The mass polarization in the lowest ³P° level of Fe²²⁺, from bounds on energies

Fe²²⁺ has four electrons around a clamped point nucleus of charge Z = 26. In the continuum, H = Σᵢ(pᵢ²/2 − 26/rᵢ) + Σᵢ<ⱼ 1/rᵢⱼ hartree. The sector ³P° has spin 1, L = 1 and odd parity, with multiplets at E₁ ≤ E₂ ≤ …. Enclose the mean of A = Σᵢ<ⱼ pᵢ·pⱼ in the exact state at E₁.

Bounds, including those on the percentage change in the shift, are rounded outwards (lower ones down, upper ones up). Widths and that change come from the printed bounds.

Let E(s) be the lowest ³P° level of H + sA. Using the exact state as a trial function for it gives E(s) ≤ E₁ + s⟨A⟩. So an upper bound on E₁ and a lower bound on E(s) confine ⟨A⟩, from below if s > 0 and from above if s < 0. With 320 Gaussians exp(−Σ aᵢⱼ rᵢ·rⱼ) times one component of a vector u, with u linear in the rᵢ, projected on ³P°, E₁ ≤ −803.78907. That state has ⟨A⟩ = −39.80, which isn't a bound. A separate calculation gives E₁ ≥ −803.792 and E₂ ≥ −764.873.

With T the kinetic energy, (Σpᵢ)² ≥ 0 gives A ≥ −T, and Σ(pᵢ − pⱼ)² ≥ 0 gives A ≤ 3T. The virial theorem has ⟨T⟩ = −E₁, so for free −803.792 ≤ ⟨A⟩ ≤ 2411.376.

Temple's inequality for H + sA needs a lower bound ρ on its second level. The kinetic energy T + sA is at least (1 − s)T for s > 0, and (1 − 3|s|)T for s < 0. By dilation, −764.873 divided by the same factor will do. It sinks to −803.78907 at s = 0.048 and s = −0.016, which limits the steps. We reoptimize the Gaussians for each s, and use the form of the inequality that weights the residual by inverse kinetic energy, in ball arithmetic. The sixth column is the width of E(s)'s enclosure divided by the size of s.
s | ρ | E(s) ≤ | E(s) ≥ | ⟨A⟩ | width per step | seconds
−0.005 | −776.521 | −803.59821 | −803.60492 | ≤ −36.83 | 1.3 | 140
−0.002 | −769.490 | −803.71077 | −803.71612 | ≤ −36.47 | 2.7 | 140
−0.0005 | −766.023 | −803.76925 | −803.77408 | ≤ −29.98 | 9.7 | 140
0.0005 | −765.256 | −803.80905 | −803.81382 | ≥ −49.50 | 9.5 | 140
0.002 | −766.406 | −803.86998 | −803.87501 | ≥ −42.97 | 2.5 | 140
0.005 | −768.717 | −803.99622 | −804.00182 | ≥ −42.55 | 1.1 | 140

The best steps are 0.005 and −0.005, so −42.55 ≤ ⟨A⟩ ≤ −36.83, a width of 0.71% of the kinetic energy. At s = 0 the same inequality gives E₁ ≥ −803.79394, a width of only 0.0049. The upper bounds at s = 0 and ±0.005 bend as −330s², so a step costs about 330|s| + 0.0049/|s|. That is least at |s| = 0.0039, where the two sides add up to 5.1, against the actual 5.7.

To first order a nucleus of mass M shifts the level by ⟨(Σpᵢ)²⟩/2M = (−E₁ + ⟨A⟩)/M. With −803.792 ≤ E₁ ≤ −803.78907, the numerator lies in [761.2, 767.0]. In this level, 1s²2s2p at large Z, the momenta are proved to be opposed on average, which takes 4.58 to 5.30% from the shift that reduced masses alone would give.